Temple and Lehmann bounds for a sum of two powers in the s wave

In the continuum in three dimensions, H = −∇² + V(r) (ħ = 1, mass ½), with V(r) = r^(3/2) + 15√r. Bound the lowest level E with ℓ = 0, using N-term polynomials in r times r e^(−2r) or in r² times r e^(−1.25r²) as reduced radial functions. Errors are relative to the kinetic energy.

Bounds are rounded outwards (lower ones down, upper ones up), and Temple's parameter ρ is rounded down. Errors and the gap come from the printed numbers.

Temple's bound, E ≥ ⟨H⟩ − σ²/(ρ − ⟨H⟩) with σ² = ⟨H²⟩ − ⟨H⟩², follows from (H − E)(H − ρ) ≥ 0. It needs a ρ above ⟨H⟩ and no higher than the rest of this sector's spectrum. Interval arithmetic shows V ≥ 28.778 − 0.04264524/sinh²(0.66r) − 20.15190144 sech²(0.66r). That Pöschl–Teller potential, a constant plus α²s(s − 1)/sinh²(αr) − α²b(b + 1) sech²(αr) with α = 0.66, s = 0.89 and b = 6.32, adds −α²(b − s − 2n)² to that constant for n nodes. It therefore has its second level at 28.778 − (0.66·3.43)² ≈ 23.653, so take ρ = 23.6. For reference, node counting gives 16.6968126 < E < 16.6968127, with a kinetic energy near 3.61. The tables give the N-term Ritz upper bound, that state's variance and Temple bound, and Lehmann's lower bound. Brackets give errors from the middle of the node count's interval.

For u = r e^(−2r), Hu/u = 4/r − 4 + 15√r + r^(3/2). ⟨1/r⟩ = 2, ⟨√r⟩ = 15√π/32 ≈ 0.8308377 and ⟨r^(3/2)⟩ = 105√π/256 ≈ 0.7269830, so ⟨H⟩ ≈ 17.1895. The square is 16/r² − 32/r + 120/√r + 16 − 112√r + 225r − 8r^(3/2) + 30r² + r³, so ⟨H²⟩ ≈ 128.00 − 64.00 + 159.52 + 16.00 − 93.05 + 168.75 − 5.82 + 22.50 + 0.94 ≈ 332.84 and σ² ≈ 37.36. Temple subtracts 37.36/6.410 ≈ 5.828.
With u normalized and ru added, the matrices of 1, H and H² are S ≈ [[1, 0.75], [0.75, 0.75]], H ≈ [[17.1895, 12.7226], [12.7226, 14.3924]] and G ≈ [[332.839, 201.233], [201.233, 295.25]]. From the unrounded entries, Ritz's equation is λ² − 43.7368λ + 456.182 ≈ 0. Lehmann's bound, the best Temple bound in the span, is the root below ρ of det(G − ρH − λ(H − ρS)), here λ² − 128.843λ + 1839.82 ≈ 0.
N | Ritz | its σ² | its Temple bound | Lehmann
1 | 17.19 (14%) | 37.36 | 11.36 (148%) | 11.36 (148%)
2 | 17.18 (13%) | 29.7 | 12.55 (115%) | 16.35 (9.6%)
3 | 16.790 (2.6%) | 2.71 | 16.39 (8.5%) | 16.661 (0.99%)
4 | 16.7042 (0.20%) | 0.946 | 16.56 (3.8%) | 16.672 (0.69%)
6 | 16.6998 (0.083%) | 0.366 | 16.646 (1.4%) | 16.6902 (0.18%)
8 | 16.696863 (0.0014%) | 0.0200 | 16.6939 (0.081%) | 16.69621 (0.017%)
At N = 8 (60 ms), the Ritz state's innermost 1% of probability carries 88% of σ², and its outermost 1% carries 3%. The node count's ρ = 24.08 would take Lehmann's bound to 16.69665 (0.0045%).

For u = r e^(−1.25r²), Hu/u = 7.5 + 15√r + r^(3/2) − 6.25r². ⟨√r⟩ ≈ 0.82473631, ⟨r^(3/2)⟩ ≈ 0.64302987 and ⟨r²⟩ = 3/5 = 0.6, so ⟨H⟩ ≈ 16.764075. The square is 56.25 + 225√r + 225r + 15r^(3/2) − 63.75r² − 187.5r^(5/2) + r³ − 12.5r^(7/2) + 39.0625r⁴, so ⟨H²⟩ ≈ 56.2500 + 185.5657 + 160.5712 + 9.6454 − 38.2500 − 108.2466 + 0.5709 − 7.2341 + 23.4375 ≈ 282.3100 and σ² ≈ 1.2758. Temple subtracts 1.2758/6.8359 ≈ 0.1866.
Adding r²u gives S ≈ [[1, 0.6], [0.6, 0.6]], H ≈ [[16.7641, 9.98846], [9.98846, 11.928]] and G ≈ [[282.31, 166.856], [166.856, 248.783]]. From the unrounded entries, Ritz's equation is λ² − 41.66810λ + 417.4726 ≈ 0. Lehmann's is λ² − 45.70593λ + 482.9129 ≈ 0.
N | Ritz | its σ² | its Temple bound | Lehmann
1 | 16.765 (1.9%) | 1.28 | 16.57 (3.5%) | 16.57 (3.5%)
2 | 16.762 (1.8%) | 1.28 | 16.57 (3.5%) | 16.58 (3.2%)
3 | 16.7045 (0.21%) | 0.342 | 16.654 (1.2%) | 16.660 (1.0%)
4 | 16.7026 (0.16%) | 0.275 | 16.662 (0.96%) | 16.664 (0.91%)
6 | 16.6983 (0.041%) | 0.115 | 16.681 (0.44%) | 16.682 (0.41%)
8 | 16.69740 (0.016%) | 0.0629 | 16.6882 (0.24%) | 16.6885 (0.23%)
At N = 8 (80 ms), the Ritz state's innermost 1% of probability carries 47% of σ², and its outermost 1% carries 6%.

With ρ = 23.6, the tables give at best 16.69621 ≤ E ≤ 16.696863, a gap of 0.018%.